Lowest energy at 8 flux quanta per cell in a hexagonal lattice with plane group p6mm

A spinless charge in the infinite plane has H = (−i∇ − A)² + V, with

V = −0.1 C₁ − 0.1 C₂
C₁ = cos(2x − y) + cos(x − 2y) + cos(x + y)
C₂ = cos 2x + cos 2y + cos(2x − 2y)

The coordinates are the phases bᵢ·r of the cell's reciprocal basis, so ∇² = ∂x² + ∂x∂y + ∂y², with energies in units of ħ²b₁²/2m. Reciprocal vectors G = (h, j) have integer entries, and |G|² = h² + hj + j². Lengths are in units of 1/b₁. The field B = curl A is uniform, and B times the cell's area is 2π × 8. Bound the bottom E₀ of the spectrum.

Bounds are rounded outwards (lower ones down, upper ones up) unless marked ≈, and the factors exp(−X/2) and √(1 − exp(−X)) below are rounded up. Percentages come from the printed numbers.

The cell's area is 4π²/√0.75, so B ≈ 1.102658, and without V the Landau levels are (2n + 1)B. Term by term, V ≥ v = −(0.1×3 + 0.1×3) = −0.6. Hence E₀ ≥ B + v ≥ 0.502. By the diamagnetic inequality, E₀ is also at least its value with no field, which plane waves put above −0.010. To mix the two, let K = (−i∇ − A)² ≥ B and write H = 0.8K + (0.2K + V). The bracket is at least the bottom of −0.2∇² + V, which plane waves put above −0.073. So E₀ ≥ 0.8B − 0.073 ≥ 0.809, better than either.

Let P project on the lowest Landau level. It turns a wave exp(iG·r) into exp(−X/2) times a unitary, with X = |G|²/2B. These are the waves of V and V²:

wave | G² | sum of coefficients' sizes ≤ | X | exp(−X/2) ≤
C₁ | 3 | 3 | 1.36 | 0.507
C₂ | 4 | 3 | 1.814 | 0.404
C₃ = cos x + cos y + cos(x − y) | 1 | 3 | 0.453 | 0.798
C₄ = cos(3x − 2y) + cos(3x − y) + cos(2x − 3y) + cos(2x + y) + cos(x − 3y) + cos(x + 2y) | 7 | 6 | 3.17 | 0.205
C₅ = cos 3x + cos 3y + cos(3x − 3y) | 9 | 3 | 4.081 | 0.130
C₆ = cos(4x − 2y) + cos(2x − 4y) + cos(2x + 2y) | 12 | 3 | 5.44 | 0.066
C₇ = cos(4x − 3y) + cos(4x − y) + cos(3x − 4y) + cos(3x + y) + cos(x − 4y) + cos(x + 3y) | 13 | 6 | 5.89 | 0.053
C₈ = cos 4x + cos 4y + cos(4x − 4y) | 16 | 3 | 7.26 | 0.027

So ‖PVP‖ ≤ 0.3×0.507 + 0.3×0.404 = 0.2733. Each wave leaks out of the level with amplitude √(1 − exp(−X)), so the squared coupling to higher levels is at most (0.3×0.863 + 0.3×0.915)² ≤ 0.285. It's also at most ‖PV²P‖, and
V² = 0.03 + 0.01 C₁ + 0.01 C₂ + 0.02 C₃ + 0.01 C₄ + 0.01 C₅ + 0.015 C₆ + 0.01 C₇ + 0.005 C₈
makes that at most 0.03 + 0.03×0.507 + 0.03×0.404 + 0.06×0.798 + 0.06×0.205 + 0.03×0.13 + 0.045×0.066 + 0.06×0.053 + 0.015×0.027 ≤ 0.128. The two blocks of H are at least B − 0.2733 ≥ 0.8293 and 3B + v ≥ 2.7079. The 2×2 matrix with that diagonal and squared coupling 0.128 gives E₀ ≥ 0.763, which is no improvement. From above, the level's Gaussian state damps each wave by exp(−X). Centred at (0, 0)π, where C₁ ≈ 3.00 and C₂ ≈ 3.00, it gives E₀ ≤ 0.977.

The unitaries for (1, 0) and (0, 1) commute up to exp(±2πi × 1/8), so they reduce to 8×8 clock and shift matrices, times phases exp(iθ₁) and exp(iθ₂). Now let P keep N levels. At each θ, Ritz's method gives an upper bound. Any E < (2N + 1)B + v is a lower one if no eigenvalue falls below it on subtracting [PV²P − (PVP)²]/[(2N + 1)B + v − E] (Schur). The best state's energy is stationary in θ, so a grid of half-spacing δ misses it by at most ½Σ|V(G)|(|h| + |j|)²δ² ≈ 2.30δ², an allowance that the lower bounds include.

N | (2N + 1)B + v | E₀ ≥ | E₀ ≤ | width/(B − E₀) | allowance for θ | time
1 | 2.71 | 0.936 | 0.977 | 28% | 0.0011 | 0.2 s
2 | 4.91 | 0.9518 | 0.9605 | 5.8% | 0.00012 | 2.7 s
4 | 9.32 | 0.95353 | 0.95396 | 0.29% | 0.00012 | 3.6 s
8 | 18.15 | 0.95356 | 0.95369 | 0.087% | 0.00012 | 11 s

So 0.95356 ≤ E₀ ≤ 0.95369, and the lattice lowers the energy by between 0.14896 and 0.14910. The table's percentages take B − E₀ as 0.14896. The lowest level's upper bound alone finds 84% of the proved 0.14896. At other fields:

flux quanta | B | E₀ | B − E₀
0 | 0 | [−0.010, −0.009] | [0.009, 0.010]
4 | 0.5513 | [0.495, 0.496] | [0.055, 0.057]
8 | 1.102658 | [0.95356, 0.95369] | [0.14896, 0.14910]
16 | 2.2053 | [1.921, 1.922] | [0.283, 0.285]